How much frustration a ferromagnet on a bond-depleted checkerboard lattice survives, J = (−1, −0.5, J₃)

Spins 1/2 sit on an infinite checkerboard lattice with 1/6 of its bonds removed. Its 2D cell has four sites (A1 to A4), and A2(0,1) is A2 shifted by (0,1) cells. Each cell's ten bonds form three symmetry classes:
class 1, J₁ = −1: A1–A2(0,1), A1–A3(1,0), A2–A4(1,0), A3–A4(0,1) (making squares)
class 2, J₂ = −0.5: A1–A2, A1–A3, A2–A4, A3–A4 (making squares)
class 3, J₃ > 0: A1–A4, A2–A3 (making dimers)
H = Σ J Sᵢ·Sⱼ counts each bond once, with ħ = 1. Bound J₃*, the largest J₃ at which the fully polarized state is a ground state.

Bounds are rounded outwards (lower ones down, upper ones up). Gaps and percentages come from the printed bounds.

Let p₁, p₂, p₃ average the singlet projector Π = 1/4 − S·S by class. A cell's energy exceeds the polarized state's by 4p₁ + 2p₂ − 2J₃p₃. Three spins obey aΠ₁₂ + bΠ₂₃ ≥ Π₁₃/(1/a + 1/b) for a, b > 0, like conductances in series. The path A1–A3–A4 spans a class-3 bond. Sharing each ferromagnetic coupling among that path's symmetry copies gives 1/2 to each of its two class-2 bonds. So J₃* ≥ 1/(2 × 2) = 1/4.

To test magnons of long wavelength, tilt the spins by small angles proportional to u = 0, 0, 1, 1 on A1, A2, A3, A4, growing by −1 and 0 per cell along the axes. A bond's Π is then proportional to (Δu)², and by class Σ(Δu)² is 0, 2 × 1² = 2 and 2 × 1² = 2. So J₃* ≤ (0.5 × 2)/2 = 1/2 = 0.5.

Each of these optimized states lies below the polarized one for J₃ over its entry, by interval arithmetic.
state | J₃* ≤
two magnons over 3000 nearby relative positions, with Bloch phases (0°, 0°) per cell | 0.475
three magnons over 9000 nearby relative positions, with Bloch phases (180°, 0°) per cell | 0.495
eight unentangled spins, repeated by (1,0) (0,2), with p₃ = 0.50 | 0.501
one 16-site cluster, repeated by (2,0) (0,2), with p₃ = 0.63 | 0.425
one 16-site cluster joined by three 4-site gates, repeated by (2,0) (1,−2), with p₃ = 0.63 | 0.425
A search for compact bound states of four magnons found none that beats one magnon.

Spread the coefficients of 4p₁ + 2p₂ − 2J₃p₃ over a cluster to make an operator W, perhaps with added terms whose weights cancel over equivalent places. If W ≥ 0, then summing its symmetry copies shows that no state lies below the polarized one, so J₃* ≥ J₃. Here are six of 50 clusters tried with tuned weights, each the best trade-off of bound and simplicity in its size range, except V, picked as a weaker contrast:
I, A1 with its five neighbours: A1, A4, A2, A3, A2(0,1), A3(1,0)
II, A1 with its five neighbours and two further sites: A1, A4, A2, A3, A2(0,1), A3(1,0), A1(−1,0), A1(0,−1)
III, a square with seven of its eight neighbours: A1, A2, A4(1,0), A3(1,0), A1(1,0), A2(1,0), A3, A4, A1(0,−1), A3(1,−1), A2(0,1)
IV, a class-1 bond with its eight neighbours and two further sites: A1, A2(0,1), A3, A4(0,1), A2, A1(0,1), A4, A3(0,1), A3(1,0), A4(1,1), A4(1,0), A3(1,1)
V, a tetrahedron with its eight neighbours: A1, A2, A3, A4, A1(−1,0), A1(0,−1), A2(−1,0), A2(0,1), A3(1,0), A3(0,−1), A4(1,0), A4(0,1)
VI, a class-1 bond with its eight neighbours and four further sites: A1, A2(0,1), A3, A4(0,1), A2, A1(0,1), A4, A3(0,1), A3(1,0), A4(1,1), A4(1,0), A3(1,1), A1(−1,0), A2(−1,1)
The table has the best J₃ at which a search by Newton's method certified each, to 0.001, with the number of free weights in brackets.
cluster | sites | equal weights | tuned weights | added pair terms | added four-site terms | gap relative to 0.425 | seconds
I | 6 | 0.296 | 0.324 (2) | none free | none free | 24% | 0.3
II | 8 | 0.330 | 0.334 (3) | 0.337 (6) | 0.340 (24) | 20% | 0.9
III | 11 | 0.340 | 0.349 (15) | 0.352 (42) | not run | 17% | 20
IV | 12 | 0.297 | 0.356 (9) | 0.358 (22) | not run | 16% | 6
V | 12 | 0.278 | 0.343 (1) | none free | not run | 19% | 1
VI | 14 | 0.297 | 0.360 (11) | 0.362 (31) | not run | 15% | 32

At J₃ = 0.35, number the sites of IV from 1 to 12 and share out these weights evenly:
Π, class 1, total 4: 1.3 over 1–2; 0.8 over 1–9, 2–10; 1.2 over 3–4; 0.8 over 5–11, 6–12; −0.1 over 9–10
Π, class 2, total 2: 0.6 over 1–3, 2–4; 0.5 over 1–5, 2–6; 0.5 over 3–7, 4–8; 0.4 over 5–7, 6–8; 0 over 9–11, 10–12
Π, class 3, total −0.7: −0.4 over 1–7, 2–8; −0.3 over 3–5, 4–6
Interval Cholesky factorization proves W ≥ 0.0041 outside the polarized multiplet, where it vanishes, so J₃* ≥ 0.35. The table's 0.356 comes from a separate certificate at that J₃, with the weights tuned to seven decimals.

The best lower bound is the table's entry for VI with added pair terms, whose certificate isn't printed. So 0.362 ≤ J₃* ≤ 0.425. Cluster VI closes 64% of the distance from 0.25 to 0.425. The softest single magnon found would put the threshold at 0.500, which the state of one 16-site cluster proves too high by at least 0.075.